13 repelling beads joined by 22 springs

Classical beads a to m move in a plane. Each of the springs ab, ad, aj, bc, bi, bk, cd, cm, de, dl, ef, ej, fg, fl, fm, gh, gj, hi, hk, hm, ij, kl has the energy r²/2, and each of the 78 pairs of beads adds 1/r², r being their distance. Springs can cross. Enclose the lowest energy E₀.

Bounds are rounded outwards (lower ones down, upper ones up), the best c down, and energies in other dimensions up. Unless stated otherwise, gaps come from the printed bounds.

For any w > 0, 1/r² ≥ m(w) − wr²/2 with m = √(2w), and equality at w = 2/r⁴. Giving each pair a weight w leaves Σ m(w) plus a quadratic form in the positions, with the matrix Ω = L − L(w), where L is the springs' graph Laplacian and L(w) that of the weights. So Ω ⪰ 0 proves E₀ ≥ Σ m(w).

Equal weights. The degrees are 3, 4, 3, 4, 3, 4, 3, 4, 3, 4, 3, 3, 3, and det(λ − L) = λ(λ − 2)(λ − 3)(λ − 4)(λ³ − 11λ² + 36λ − 34)²(λ³ − 13λ² + 50λ − 52). Its lowest nonzero root, 1.6571, must cover the eigenvalue 13w of L(w), so w = 0.1274 (rounded down) and E₀ ≥ 39.37.

Paths. There are 22, 38, 18 pairs at graph distances D = 1, 2, 3. Try w = c/D⁴. By Cauchy–Schwarz a pair's r² is at most D times the sum of r² along a shortest path, so it loads each spring there by c/D³, shared equally among such paths. The loads, divided by c, are
cm kl: 1 + 4/8 + 3/27 = 1.6111
bc bk cd dl fl fm hk hm: 1 + 4/8 + 2/27 = 1.5741
aj ej gj ij: 1 + 3/8 + 3/27 = 1.4861
ab ad bi de ef fg gh hi: 1 + 3/8 + (5/2)/27 = 1.4676
Loads up to 1 keep Ω ⪰ 0, so c ≈ 0.6207. The unrounded c gives m ≈ 1.1142, 0.2785, 0.1238 and E₀ ≥ 37.32. Testing Ω directly allows c = 0.7712, for 41.60.

Free weights. E is convex in the Gram matrix of the beads, so its minimum in 12 dimensions is easy to find, and its unrounded distances give the best w, here rounded down.
pairs | D | r | w | m | r in 2D
ab ad bi de ef fg gh hi | 1 | 1.388 | 0.538 | 1.0373 | 1.31–1.64
aj ej gj ij | 1 | 1.438 | 0.467 | 0.9664 | 1.82–2.11
bc bk cd dl fl fm hk hm | 1 | 1.440 | 0.465 | 0.9644 | 1.09–1.44
cm kl | 1 | 1.464 | 0.435 | 0.9327 | 1.97
ac el gm ik | 2 | 1.959 | 0.135 | 0.5196 | 1.03–1.04
ae ai eg gi | 2 | 1.869 | 0.163 | 0.5710 | 2.60–2.85
ag ei | 2 | 2.635 | 0.0415 | 0.2881 | 3.93
ak al ce ci em gk gl im | 2 | 2.347 | 0.0658 | 0.3628 | 1.93–2.42
bd bh df fh | 2 | 1.866 | 0.164 | 0.5727 | 2.50–2.54
bj dj fj hj | 2 | 2.014 | 0.121 | 0.4919 | 1.42–2.03
bl bm cf ch dk dm fk hl | 2 | 2.192 | 0.0866 | 0.4162 | 2.45–2.83
ck cl km lm | 2 | 1.965 | 0.134 | 0.5177 | 1.16–1.85
af ah be bg dg di eh fi | 3 | 2.616 | 0.0427 | 0.2922 | 3.30–3.55
am cg ek il | 3 | 2.774 | 0.0337 | 0.2596 | 2.92–3.00
bf dh | 3 | 2.639 | 0.0412 | 0.2871 | 3.45–3.68
cj jk jl jm | 3 | 2.467 | 0.0539 | 0.3283 | 0.97–1.12
Ω has the diagonal 0.704, 1.245, 0.84, 1.245, 0.704, 1.245, 0.704, 1.245, 0.704, 1.432, 0.84, 0.84, 0.84, and exact elimination finds only the positive pivots 0.704, 0.942, 0.602, 0.485, 0.502, 0.786, 0.352, 0.06, 0.276, 0.005, 0.01, 0.003. So E₀ ≥ 44.50. Weights of 14 digits (0.01 s) give 44.55, and with the best of 150 descents in 2D,
44.55 ≤ E₀ ≤ 53.78.

Relative to the upper bound, the gap is 27% with equal weights, 31% with paths, 23% with the best c and 17% with free weights. The relaxed optimum spans 4 dimensions (numerically), with Σx² = 8.02, 8.02, 7.27, 2.81 along its principal axes. The trial has Σx² = 16.6, 15.7. Of the gap, from unrounded values, 0.8% is the quadratic form Ω, and the tangents lose 99.2%, led by the rows of cj (27.2%), ac (21.0%) and aj (8.8%). The best energies found in 1D (104.05) and in 3D (45.76) obey the same bound.